Relaxation rate of a birth–death process with cooperatively repressed production

A count n = 0, 1, 2, … rises by one at rate b(n) = 2n + 50/(n² + 9) (division + cooperatively repressed production) and falls by one at rate d(n) = 0.5n(n − 1) + 12 min(n, 1) (pairwise competition + service). Bound the generator's gap Δ, with no cut-off on n.

Bounds are rounded outwards (lower ones down, upper ones up), and the constant B in Hardy's inequality is rounded up. Percentages come from the printed bounds.

For any observable f, the differences f(n+1) − f(n) decay under a tridiagonal matrix whose row n is −d(n), a(n) = b(n) + d(n+1), −b(n+1). Constants drop out, so its lowest level is Δ. A positive trial vector with successive ratios v(n) gives Chen's Barta-type bound Δ ≥ inf κ(n), κ = a(n) − d(n)/v(n−1) − b(n+1)v(n).
With v = 1, κ = (n⁵ + 15n³ − 20n² + 154n − 130)/[(n² + 9)(n² + 2n + 10)] for n ≥ 1, and runs 95/9, 2/13, 1.07, 16/9, 43/17, 3.36, …. Its least value is at n = 1, so Δ ≥ 2/13.
With v = 5/4, κ = (n⁶ + 6n⁵ + 26n⁴ + 92n³ + 18n² + 1342n − 715)/[10(n² + 9)(n² + 2n + 10)] for n ≥ 1, and runs 317/36, 77/130, 1.47, 41/18, 3.26, 4.48, …. Its least value is at n = 1, so Δ ≥ 77/130.

From π(n+1)/π(n) = b(n)/d(n+1), the equilibrium π runs 0.5115, 0.2368, 0.1275, 0.0667, 0.0325, 0.0148, 0.0063, 0.0025, …, with median 0. Hardy's inequality gives Δ ≥ 1/(4B), where B is the largest product of a tail's probability and the resistance Σ1/(πb) between it and the median. From the unrounded π, the largest is 0.1242 × 1.955 for n ≥ 3. So Δ ≥ 1/(4 × 0.243) ≥ 1.02.

To force κ ≥ x, take p(n) = b(n+1)v(n) from the pivots p(n) = a(n) − x − b(n)d(n)/p(n−1):
n | b | d | a | p at x = 3.36, rounded down | at 3.38, up
0 | 50/9 | 0 | 158/9 | 14.19 | 14.18
1 | 7 | 12 | 20 | 10.72 | 10.7
2 | 102/13 | 13 | 297/13 | 9.971 | 9.934
3 | 79/9 | 15 | 241/9 | 10.21 | 10.15
4 | 10 | 18 | 32 | 11.01 | 10.89
5 | 195/17 | 22 | 654/17 | 12.19 | 11.92
6 | 118/9 | 27 | 415/9 | 13.71 | 13.04
7 | 431/29 | 33 | 1591/29 | 15.72 | 13.88
8 | 1218/73 | 40 | 4722/73 | 18.86 | 13.23
9 | 167/9 | 48 | 680/9 | – | 4.854
10 | 2230/109 | 57 | 9533/109 | – | −156.1
As p(8) ≥ b(9), continue with v = 1. Then κ(9 + j) − 3.36 ≥ (25j⁵ + 1041j⁴ + 17433j³ + 144919j² + 590092j + 916460)/[25(j² + 18j + 90)(j² + 20j + 109)] ≥ 0, so Δ ≥ 3.36. The pivot −156.1 shows that a finite block has a level at or below 3.38, so Δ ≤ 3.38.

The same two tests, with x optimized:
pivots kept | tail v | Δ ≥ | Δ ≤ | width over the best upper bound | seconds
2 | 11/9 | 1.48 | 9.54 | 239% | 0.2
4 | 9/8 | 3.08 | 4.87 | 53% | 0.2
6 | 1 | 3.304 | 3.74 | 13% | 0.1
9 | 1 | 3.3624 | 3.397 | 1.0% | 0.1
11 | 1 | 3.36790 | 3.3717 | 0.11% | 0.2
13 | 1 | 3.36847 | 3.36879 | 0.0095% | 0.1
15 | 1 | 3.36851 | 3.36854 | <0.001% | 0.1

So 3.36851 ≤ Δ ≤ 3.36854, a width of under 0.001% of the upper bound. Hardy reaches 30% of that bound, and v = 5/4 reaches 18%. The test function n has ⟨b⟩/Var n ≈ 6.72/1.76, about 1.13 times that bound (uncertified).